How much frustration a ferromagnet on a modulated body-centred cubic lattice survives, J = (−0.25, −0.5, J₃, −1)

Spins 1/2 sit on an infinite body-centred cubic lattice with a periodic pattern of couplings. Its 3D cell has four sites (A1 to A4), and A2(−1,0,0) is A2 shifted by (−1,0,0) cells. Each cell's 16 bonds form four symmetry classes:
class 1, J₁ = −0.25: A1–A2, A1–A3, A2–A4, A3–A4 (making squares)
class 2, J₂ = −0.5: A1–A2(−1,0,0), A1–A3(−1,0,0), A2–A4(1,0,0), A3–A4(1,0,0) (making squares)
class 3, J₃ > 0: A1–A2(−1,0,−1), A1–A3(−1,−1,0), A2–A4(1,−1,0), A3–A4(1,0,−1) (making squares)
class 4, J₄ = −1: A1–A2(0,0,−1), A1–A3(0,−1,0), A2–A4(0,−1,0), A3–A4(0,0,−1) (making squares)
H = Σ J Sᵢ·Sⱼ counts each bond once, with ħ = 1. Bound J₃*, the largest J₃ at which the fully polarized state is a ground state.

Bounds are rounded outwards (lower ones down, upper ones up), and a tiny safety margin can shift even round values. Gaps and percentages come from the printed bounds.

Let p₁, p₂, p₃, p₄ average the singlet projector Π = 1/4 − S·S by class. A cell's energy exceeds the polarized state's by p₁ + 2p₂ − 4J₃p₃ + 4p₄. Three spins obey aΠ₁₂ + bΠ₂₃ ≥ Π₁₃/(1/a + 1/b) for a, b > 0, like conductances in series. The path A1–A3–A4(0,0,−1)–A2(−1,0,−1) spans a class-3 bond. Sharing each ferromagnetic coupling among that path's symmetry copies gives 1/4 to its one class-1 bond, 1/2 to its one class-2 bond and 1 to its one class-4 bond. So J₃* ≥ 1/(4 + 2 + 1) = 1/7.

To test a magnon, tilt the spins by small angles proportional to u = −1, 1, 1, −1 on A1, A2, A3, A4, changing sign with each step along the first, second or third axis. A bond's Π is then proportional to (Δu)², and by class Σ(Δu)² is 4 × 2² = 16, 0, 4 × 2² = 16 and 0. So J₃* ≤ (0.25 × 16)/16 = 1/4 = 0.25.

Each of these optimized states lies below the polarized one for J₃ over its entry, by interval arithmetic.
state | J₃* ≤
eight unentangled spins, repeated by (1,1,0) (1,0,1) (1,−1,0), with p₃ = 0.50 | 0.251
one 16-site cluster, repeated by (2,1,−1) (1,0,1) (1,−1,0), with p₃ = 0.55 | 0.239
one 16-site cluster joined by four 4-site gates, repeated by (2,0,0) (0,1,1) (0,1,−1), with p₃ = 0.55 | 0.236
A search for compact bound states of two, three or four magnons found none that beats one magnon.

Spread the coefficients of p₁ + 2p₂ − 4J₃p₃ + 4p₄ over a cluster to make an operator W, perhaps with added terms whose weights cancel over equivalent places. If W ≥ 0, then summing its symmetry copies shows that no state lies below the polarized one, so J₃* ≥ J₃. Here are six of 50 clusters tried with tuned weights, each the best trade-off of bound and simplicity in its size range, except III, picked as a weaker contrast:
I, a class-2 bond with four of its 14 neighbours: A1, A2(−1,0,0), A4(0,−1,0), A3(−1,−1,0), A2, A1(−1,0,0)
II, a class-2 bond with six of its 14 neighbours: A1, A2(−1,0,0), A4(0,−1,0), A3(−1,−1,0), A2, A1(−1,0,0), A1(0,0,1), A2(−1,0,−1)
III, a square with four of its 20 neighbours: A1, A2, A4(0,−1,0), A3(0,−1,0), A1(1,0,0), A2(−1,0,0), A3(−1,−1,0), A4(1,−1,0)
IV, a class-2 bond with eight of its 14 neighbours: A1, A2(−1,0,0), A4(0,−1,0), A3(−1,−1,0), A2, A1(−1,0,0), A1(0,0,1), A2(−1,0,−1), A3(0,−1,0), A4(−1,−1,0)
V, a square with nine of its 22 neighbours: A1, A2, A4(0,−1,0), A3(−1,−1,0), A2(−1,0,0), A3(0,−1,0), A1(−1,0,0), A1(0,−1,0), A4(1,−1,0), A2(0,−1,0), A1(0,0,1), A3(0,−1,1), A4(−1,−1,0)
VI, a square with ten of its 22 neighbours: A1, A2, A4(0,−1,0), A3(−1,−1,0), A2(−1,0,0), A3(0,−1,0), A1(−1,0,0), A1(0,−1,0), A4(1,−1,0), A2(0,−1,0), A1(0,0,1), A3(0,−1,1), A4(−1,−1,0), A3(−1,−1,1)
The table has the best J₃ at which a search by Newton's method certified each, to 0.001, with the number of free weights in brackets.
cluster | sites | equal weights | tuned weights | added pair terms | added four-site terms | gap relative to 0.236 | seconds
I | 6 | 0.183 | 0.185 (1) | none free | none free | 22% | 0.2
II | 8 | 0.187 | 0.194 (3) | none free | 0.194 (4) | 18% | 0.5
III | 8 | 0.166 | none free | 0.193 (1) | none free | 18% | 0.7
IV | 10 | 0.181 | 0.199 (5) | 0.208 (9) | 0.209 (58) | 11% | 3
V | 13 | 0.126 | 0.203 (20) | 0.213 (51) | not run | 9.7% | 51
VI | 14 | 0.097 | 0.204 (23) | 0.215 (64) | not run | 8.9% | 57

At J₃ = 0.19, number the sites of II from 1 to 8 and share out these weights evenly:
Π, class 1, total 1: 1 over 1–5, 2–6
Π, class 2, total 2: 1.5 over 1–2; 0.5 over 3–4
Π, class 3, total −0.76: −0.5 over 1–4, 2–3; −0.26 over 1–8, 2–7
Π, class 4, total 4: 2.7 over 3–5, 4–6; 1.3 over 5–7, 6–8
Interval Cholesky factorization proves W ≥ 0.012 outside the polarized multiplet, where it vanishes, so J₃* ≥ 0.19. The table's 0.194 comes from a separate certificate at that J₃, with the weights tuned to seven decimals.

The best lower bound is the table's entry for VI with added pair terms, whose certificate isn't printed. So 0.215 ≤ J₃* ≤ 0.236. Cluster VI closes 77% of the distance from 1/7 to 0.236. The softest single magnon found would put the threshold at 0.250, which the state of one 16-site cluster joined by four 4-site gates proves too high by at least 0.014.